Enclosing the natural occupation numbers of diphosphorus

Diphosphorus, P₂, has a bond of 1.89 Å along z. Ĥ is the Coulomb Hamiltonian of 10 electrons (20 more are frozen) in 8 orbitals: 4σg² 4σu² 5σg² 2πu⁴ of Hartree–Fock (RHF) in cc-pVTZ, and the 3 virtual combinations closest to the STO-3G space. Its rounded integrals define a finite-basis problem, not the continuum one. Energies are in mEh, with totals counted from E(RHF) = −681.490 Eh. The Fock levels are 4σg −901, 4σu −605, 5σg −406, 2πu −370, 2πg 123 and 5σu 475. Percentages are uncertified weights of vectors in excitations i → a of the RHF determinant (only the largest are listed).

ψ is the lowest of 176 ¹Ag states (in D₂h), and n₁ ≥ … ≥ n₈ are the eigenvalues of its spin-summed one-electron density matrix. Given sharp floors L under its energy and β under the next level, bound them from the energies E and occupations of trial states φ: configuration interaction truncated by excitation rank. Bounds are rounded outwards. Widths are taken from the printed bounds; other table entries, intermediate steps and diagnostics use unrounded values.

As an exception, sums of occupations come from their rounded bounds. The margin (±) from Weyl's inequality is rounded up.

The second ¹Ag level (96% 2πu² → 2πg²), rounded down, is β = 296. A verified Cholesky factorization of Ĥ − β plus a rank-one term proves that only ψ lies below it (this step needs the whole matrix, and is not timed below). A converged Temple bound gives L ≈ −86.9021. By Eckart, the angle between φ and ψ has sin²θ ≤ (E − L)/(β − L). Half of any orbital's occupation is a probability, sin²α, and no measurement separates two states by more than their angle, so α moves by at most θ. By min–max this holds for each n_k.

CISD lies 6.8470 above L, so θ ≤ arcsin √(6.8470/382.902) ≈ 0.1342. Its n₆ = 0.0576 has α = 0.1705, so ψ's lies between 2 sin²(0.1705 − θ) and 2 sin²(0.1705 + θ), in [0.002, 0.180]. Its n₅ = 1.9481 has α = 1.4090, so ψ's lies between 2 sin²(1.4090 − θ) and 2 sin²(1.4090 + θ), in [1.829, 1.999]. Weyl's inequality with the trace distance gives only n₆ = 0.0576 ± 0.268, which does not even prove it positive. The last column divides by the uncertified true n₆ = 0.0733.
φ | dimension | ms to find φ | E − L | θ ≤ | true θ (uncertified) | n₅ of φ | of ψ | n₆ of φ | of ψ | width/n₆
RHF | 1 | <0.1 | 86.9 | 0.497 | 0.29 | 2 | [1.546, 2] | 0 | [0, 0.454] | 6.2
CISD | 30 | 0.5 | 6.85 | 0.135 | 0.067 | 1.9481 | [1.829, 1.999] | 0.0576 | [0.002, 0.180] | 2.4
CISDT | 63 | 0.7 | 5.83 | 0.124 | 0.062 | 1.9479 | [1.841, 1.998] | 0.0593 | [0.004, 0.172] | 2.3
CISDTQ | 137 | 2 | 0.163 | 0.0207 | 0.0082 | 1.9347 | [1.919, 1.949] | 0.0728 | [0.058, 0.089] | 0.42
CISDTQ5 | 163 | 2 | 0.0916 | 0.0155 | 0.0062 | 1.9346 | [1.923, 1.946] | 0.0730 | [0.061, 0.086] | 0.34

With CISDTQ5's θ ≤ 0.0155:
occupation | φ's natural orbital | in φ | α | in ψ
n₁ | 83% 4σg | 1.9943 | 1.5173 | [1.9904, 1.9972]
n₂ | 100% 4σu | 1.9873 | 1.4909 | [1.9818, 1.9918]
n₃ | 83% 5σg | 1.9772 | 1.4638 | [1.970, 1.984]
n₄, n₅ | 100% 2πu | 1.9346 | 1.3890 | [1.923, 1.946]
n₆, n₇ | 100% 2πg | 0.0730 | 0.1922 | [0.061, 0.086]
n₈ | 100% 5σu | 0.0262 | 0.1146 | [0.019, 0.034]

The weak occupations, from n₆ on, add up to [0.141, 0.206], while 10 less the others gives [0.135, 0.212]. Between 0.02 and 1.98, a common rule for choosing active orbitals, lie n₄ to n₇, and n₃ and n₈ remain undecided. Lowering L by 0.1 would widen n₆ to [0.057, 0.091], by 1 to [0.038, 0.119] and by 10 to [0.001, 0.240].

Varying P–P, with new orbitals, CISDTQ5 gives:
P–P | E − L | β − L | θ ≤ | n₅ of φ | of ψ | n₆ of φ | of ψ
1.60 Å | 0.0190 | 551 | 0.00587 | 1.9615 (2πu) | [1.9581, 1.9647] | 0.0458 (2πg) | [0.0423, 0.0494]
1.89 Å | 0.0916 | 383 | 0.0155 | 1.9346 (2πu) | [1.923, 1.946] | 0.0730 (2πg) | [0.061, 0.086]
2.20 Å | 0.397 | 262 | 0.0390 | 1.8921 (2πu) | [1.854, 1.925] | 0.1155 (2πg) | [0.081, 0.155]
2.60 Å | 1.65 | 170 | 0.0985 | 1.8119 (2πu) | [1.681, 1.911] | 0.1948 (2πg) | [0.094, 0.327]
3.00 Å | 4.13 | 127 | 0.182 | 1.6996 (2πu) | [1.400, 1.908] | 0.3055 (2πg) | [0.095, 0.607]